Weighted cluster bounds for the mass-imbalanced Hubbard model on a chain with four-rings and five sites per cell at n = 1

Spin-½ electrons move on an infinite one-dimensional lattice with sites A, B, C, D and E in each cell. Each cell's bonds, with the far end's cell offset in brackets, are of four types:
  α: A–B, A–E
  β: B–C, C–E
  γ: C–D
  δ: A–B(1), E–A(1)
Coordination numbers are 4 for A, 3 for B, C and E, and 1 for D.

  H = Σ_bonds [−t↑ T↑_ij − t↓ T↓_ij] + Σ_sites (U/2) q_i²,

with T↑_ij = c†_i↑ c_j↑ + h.c., T↓_ij = c†_i↓ c_j↓ + h.c. and q_i = n_i − 1. Here t↑ = 1, t↓ = 0.5 and U = 2. There is n = 1 electron per site, with any magnetization, and e is the ground-state energy per site. How well do clusters of 2 to 7 sites bound e from below?

Bounds are rounded outwards (lower ones down, upper ones up), and levels are rounded down unless marked “about”. Unless stated otherwise, gaps and percentages come from the printed numbers.

Single bonds. Sharing each site's terms equally among its bonds writes H as a sum of two-site operators h.
  α, 2 per cell (1 = A, 2 = B): h = −T↑_12 − 0.5 T↓_12 + 0.25 q_1² + (1/3) q_2². With N = 0 to 4 electrons the lowest levels are 7/12, 7/24 − (1/24)√577 ≥ −0.7093, 7/24 − (1/24)√1345 ≥ −1.2365, 7/24 − (1/24)√577 ≥ −0.7093 and 7/12.
  β, 2 per cell (1 = B, 2 = C): h = −T↑_12 − 0.5 T↓_12 + (1/3)(q_1² + q_2²). The levels are 2/3, −2/3, 1/3 − (1/6)√85 ≥ −1.2033, −2/3 and 2/3.
  γ, 1 per cell (1 = C, 2 = D): h = −T↑_12 − 0.5 T↓_12 + (1/3) q_1² + q_2². The levels are 4/3, 2/3 − (1/3)√10 ≥ −0.3875, 2/3 − (1/6)√97 ≥ −0.9749, 2/3 − (1/3)√10 ≥ −0.3875 and 4/3.
  δ, 2 per cell (1 = A, 2 = B): the same h as α.
The minima add, so e ≥ [2 × (−1.2365) + 2 × (−1.2033) − 0.9749 + 2 × (−1.2365)]/5 = −1.6655.

Upper bounds come from trial states. Uncorrelated sites, filled at random so as to minimize just the on-site terms, have energy 0. A Hartree–Fock state (local spins up to 0.39, a net spin of 0.10 per site) gives e ≤ −0.5849. Matrix-product states of bond dimension 16, 40 and 100 give e ≤ −0.6076, −0.6200 and −0.6235, the last with Sᶻ = 1/2 per cell. A gap is the distance from a lower bound to −0.6235, relative to the energy 0.6235 gained over the uncorrelated sites.

Anderson's clusters. Averaging a ground state over the lattice's symmetries keeps its energy and gives equivalent terms equal means. The equivalent sites are B ~ E. So if a cluster operator h has the same total coefficient, for each type of term, as one cell of H − μ Σ q_i, then 5e = ⟨h⟩, which is at least the lowest level λ of h over all sectors of particle number and Sᶻ. Each bound has its own best μ, and a cluster's means refer to a mixture of the lowest states of h with the right density. Several clusters (I, II, …) may share h, and then their λ add. In equal sharing, each of them counts once for every symmetric copy that it has per cell. The table gives the lower bound on e when each total is shared equally, and when the shares are optimized. Sites are named by position, so B1 is site B of cell 1.
row | sites | shape | bonds | largest sector | equal weights | optimized | gap | seconds
(a) | A0 B0 C0; B0 C0 D0; A0 E0 B1 | path; path; path | 1α 1β; 1β 1γ; 1α 1δ | 9 | −1.1742 | −1.1106 | 78% | 0.2
(b) | B0 C0 D0; A0 E0 A1 | path; path | 1β 1γ; 1α 1δ | 9 | −1.1662 | −1.1612 | 86% | <0.1
(c) | A0 B0 C0 D0; A0 E0 A1 B1 | path; 4-ring | 1α 1β 1γ; 2α 2δ | 36 | −1.0453 | −0.9341 | 50% | 0.2
(d) | A0 C0 E0 A1; B0 C0 D0 E0 | star; star | 1α 1β 1δ; 2β 1γ | 36 | −0.9770 | −0.8832 | 42% | 0.2
(e) | A0 C0 D0 E0 B1 | path | 1α 1β 1γ 1δ | 100 | −1.0504 | −1.0492 | 68% | 0.1
(f) | A0 C0 D0 E0 A1 | tree | 1α 1β 1γ 1δ | 100 | −0.9018 | −0.9018 | 45% | 0.1
(g) | A0 B0 C0 D0 E0 B1 | 4-ring, two dangling sites | 2α 2β 1γ 1δ | 400 | −0.8711 | −0.8522 | 37% | 0.4
(h) | A0 B0 C0 D0 E0 A1 | 4-ring, two dangling sites | 2α 2β 1γ 1δ | 400 | −0.9461 | −0.8538 | 37% | 0.7
(i) | A0 B0 C0 D0 E0 A1 B1 | two 4-rings, one dangling site | 3α 2β 1γ 2δ | 1225 | −0.7809 | −0.7227 | 16% | 3
(j) | A0 A1 B1 C1 D1 E1 A2 | 4-ring, three dangling sites | 2α 2β 1γ 2δ | 1225 | −0.8217 | −0.8213 | 32% | 1
With equal weights (e) and (h) each lose to some smaller cluster.

Number the sites as listed, from 1. Row (b) has bonds β 12, γ 23 in I and α 12, δ 23 in II. Its optimized weights, at μ = 0, round to
  h on I = −T↓_12 − 0.5 T↓_23 − 2 T↑_12 − T↑_23 + 0.41 q_1² + q_2² + q_3².
  h on II = −T↓_12 − T↓_23 − 2 T↑_12 − 2 T↑_23 + 0.5 q_1² + 0.5 q_3² + 1.59 q_2².
With 0, 1, 2, … electrons the lowest levels are about 2.41, −0.61, −1.99, −2.605, −1.99, −0.61, 2.41 on I; 2.59, −1.34, −2.94, −3.201, −2.94, −1.34, 2.59 on II. The proved minima give e ≥ [−2.6046 − 3.2011]/5 ≥ −1.1612.

Row (d) has bonds α 13, β 23, δ 34 in I and β 12 24, γ 23 in II. Its optimized weights, at μ = 0, round to
  h on I = −T↓_13 − 0.56 T↓_23 − T↓_34 − 2 T↑_13 − 1.14 T↑_23 − 2 T↑_34 + 0.5 q_1² + 0.5 q_4² + 2 q_3² − 0.04 q_2².
  h on II = −0.44(T↓_12 + T↓_24)/2 − 0.5 T↓_23 − 0.86(T↑_12 + T↑_24)/2 − T↑_23 + 1.04 q_2² + q_3².
The levels are about 2.96, −1.40, −3.09, −3.391, −3.394, −3.391, −3.09, −1.40, 2.96 on I; 2.04, −0.07, −0.97, −1.022, −1.022, −1.022, −0.97, −0.07, 2.04 on II. The proved minima give e ≥ [−3.3945 − 1.0222]/5 ≥ −0.8834. A separate certificate, not shown, has less rounded coefficients, and its own minima over all particle numbers give −0.8832.

Row (g) has bonds α 12 15, β 23 35, γ 34, δ 16. Its optimized weights, at μ = 0, round to
  h = −(T↓_12 + T↓_15)/2 − (T↓_23 + T↓_35)/2 − 0.5 T↓_34 − T↓_16 − 2(T↑_12 + T↑_15)/2 − 2(T↑_23 + T↑_35)/2 − T↑_34 − 2 T↑_16 + q_1² + 0.21(q_2² + q_5²)/2 + 1.79 q_6² + q_3² + q_4².
The levels are about 5.00, 1.25, −1.18, −2.78, −3.84, −4.20, −4.261, −4.20, −3.84, −2.78, −1.18, 1.25, 5.00. The proved minimum gives e ≥ −4.2610/5 = −0.8522.

Row (i) has bonds α 12 15 67, β 23 35, γ 34, δ 17 56. In its certificate, at μ = 0, h is the sum over rows of the coefficient times the average of the operators.
operators | equal share | mean at equal shares (uncertified) | optimized coefficient, rounded
T↑_ij on α bonds, total −2:
  T↑_12 | 1/3 | 0.49 | −0.11
  T↑_15 | 1/3 | 0.04 | −1.18
  T↑_67 | 1/3 | 0.27 | −0.71
T↓_ij on α bonds, total −1:
  T↓_12 | 1/3 | 0.47 | −0.06
  T↓_15 | 1/3 | 0.03 | −0.61
  T↓_67 | 1/3 | 0.26 | −0.33
T↑_ij on β bonds, total −2:
  T↑_23 | 1/2 | 0.56 | −0.62
  T↑_35 | 1/2 | 0.45 | −1.38
T↓_ij on β bonds, total −1:
  T↓_23 | 1/2 | 0.57 | −0.28
  T↓_35 | 1/2 | 0.45 | −0.72
T↑_ij on δ bonds, total −2:
  T↑_17 | 1/2 | 0.78 | −0.59
  T↑_56 | 1/2 | 0.78 | −1.41
T↓_ij on δ bonds, total −1:
  T↓_17 | 1/2 | 0.78 | −0.27
  T↓_56 | 1/2 | 0.79 | −0.73
q_i² on A, total 1:
  q_1² | 1/2 | 0.35 | 0.32
  q_6² | 1/2 | 0.34 | 0.68
q_i² on B and E, total 2:
  q_2² | 1/3 | 0.31 | −0.09
  q_5² | 1/3 | 0.35 | 2.02
  q_7² | 1/3 | 0.32 | 0.07
The terms that leave no choice add −T↑_34 − 0.5 T↓_34 + q_3² + q_4².
The levels are about 5.00, 1.11, −0.76, −2.34, −3.15, −3.45, −3.618, −3.613, −3.618, −3.45, −3.15, −2.34, −0.76, 1.11, 5.00. The proved minimum gives e ≥ −3.6178/5 ≥ −0.7236. A separate certificate with less rounded coefficients gives −0.7227. Equal weights let ⟨T↑_12⟩ exceed ⟨T↑_15⟩ by 0.45, and the optimum brings both to about 0.33.

Reweighting (i) gains 0.0582, or 37% of its gap at equal weights. By the unrounded bounds of separate runs, reweighting only T↑_ij gives 51% of that gain, only T↓_ij gives 28%, only q_i² gives 2% and only q_i gives under 1%. Reweighting all but T↑_ij gives 38%, all but T↓_ij gives 71%, all but q_i² gives 59% and all but q_i gives over 99%.

The gap 0.0992 of (i) splits among the terms of H by the difference of their uncertified means:
term | coefficient per site | mean in the bound | in the best trial state | part of the gap
T↑_ij on α bonds | −0.4 | 0.331 | 0.347 | −0.006
T↓_ij on α bonds | −0.2 | 0.330 | 0.336 | −0.001
T↑_ij on β bonds | −0.4 | 0.475 | 0.414 | 0.024
T↓_ij on β bonds | −0.2 | 0.472 | 0.398 | 0.015
T↑_ij on γ bonds | −0.2 | 0.572 | 0.633 | −0.012
T↓_ij on γ bonds | −0.1 | 0.542 | 0.618 | −0.008
T↑_ij on δ bonds | −0.4 | 0.598 | 0.449 | 0.060
T↓_ij on δ bonds | −0.2 | 0.586 | 0.432 | 0.031
q_i² on A | 0.2 | 0.294 | 0.336 | 0.008
q_i² on B and E | 0.4 | 0.301 | 0.279 | −0.009
q_i² on C | 0.2 | 0.348 | 0.324 | −0.005
q_i² on D | 0.2 | 0.181 | 0.192 | 0.002

Result: −0.7227 ≤ e ≤ −0.6235, a gap of 16%. The lower bound comes from the separate certificate for row (i). The best mean-field energy found, −0.5849, is too high by 0.0386 to 0.1378.